Two electrons on a sphere around a magnetic monopole, between two solvable couplings

Two electrons on a sphere that is pierced evenly by six flux quanta have H = ½(π₁² + π₂²) + V, with V = 20/r along the chord r, for unit radius. For a radius of 20 bohr the energy is E/400 hartree. The π are kinetic momenta, every Landau level is kept, and there is no Zeeman term. E is the lowest level with total angular momentum 0, whose states are spatially symmetric.

Bounds are rounded outwards (lower ones down, upper ones up), and λ's fraction of the way between the solvable couplings is rounded down. Relative errors come from the printed numbers.

Write the state as f(r) times the free state in the lowest Landau level. On f, H = 3 + K + V, and means ⟨…⟩ have the weight r¹³ on [0, 2]. Here Krᵏ = ¼k(k + 14) rᵏ − k(k + 12) rᵏ⁻². With V = λ/r and ε = E − 3, f = Σcₖrᵏ needs k(k + 12)cₖ = λcₖ₋₁ + [¼(k − 2)(k + 12) − ε]cₖ₋₂, with c₀ = 1.

To end at degree 2 the series needs ε = 8, and then c₁ = (1/13)λ, c₂ = −2/7 + (1/364)λ² and c₃ = −(223/16380)λ + (1/16380)λ³. The largest zero of c₃, λ² = 223, λ ≈ 14.9332, gives the nodeless ground state f ≈ 1 + 1.149r + 0.3269r².

To end at degree 3 the series needs ε = 51/4, and then c₁ = (1/13)λ, c₂ = −51/112 + (1/364)λ², c₃ = −(557/21840)λ + (1/16380)λ³ and c₄ = 969/28672 − (421/698880)λ² + (1/1048320)λ⁴. The largest zero of c₄, λ² = 1263/4 + √64269, λ ≈ 23.8592, gives likewise f ≈ 1 + 1.835r + 1.109r² + 0.2207r³.

ε(λ) is concave, being a minimum of linear functions, and λ = 20 lies at least 0.56764 of the way from 14.9332 to 23.8592, so ε ≥ 8 + 0.56764 × 19/4 ≥ 10.6962. The two exact states, used as trial states, give the tangents 8 + 5.0668 × 0.53332 ≤ 10.7023 and 51/4 − 3.8592 × 0.53105 ≤ 10.7006, whose slopes are their means of 1/r.

At λ = 20 itself, take ε = 10.5, the best from a scan, and stop at degree 3, working with exact coefficients and rounding only for display:
f ≈ 1 + (20/13)r + 0.72390r² + 0.090965r³
(K + V − 10.5)f ≈ 0.009539r² + 0.2047r³.
Both are positive, so Barta gives ε ≥ 10.5.
With 12.32 and degree 2:
f ≈ 1 + (20/13)r + 0.65890r²
(K + V − 12.32)f ≈ −0.006593r − 2.846r².
Their signs differ everywhere, so the mean energy is lower and ε ≤ 12.32.

⟨Krᵏ⟩ = 0 and ⟨r⟩ = 28/15 give ⟨r²⟩ = 7/2, ⟨r³⟩ = 112/17, ⟨r⁴⟩ = 112/9, ⟨r⁵⟩ = 448/19 and ⟨r⁶⟩ = 224/5. So Barta's unrounded f has ⟨f²⟩ ≈ 49.448, mean 10.5 + 0.19881127 and variance 0.0003109. The series ends at degree 4 with one change of sign at λ ≈ 16.70, where the second level is therefore at least 18, and it rises with λ, so Temple subtracts 0.0003109/(18 − 10.69881127).

Against the estimate ε ≈ 10.69877769 from 14 powers:
method | ε | relative error
chord | ≥ 10.6962 | 0.024%
series of degree 3 | ≥ 10.5 | 1.9%
Temple | ≥ 10.6987686 | 8.5×10⁻⁵%
better tangent | ≤ 10.7006 | 0.017%
series of degree 2 | ≤ 12.32 | 15%
mean of Barta's f | ≤ 10.698812 | 0.00032%
Hence 13.6987686 ≤ E ≤ 13.698812.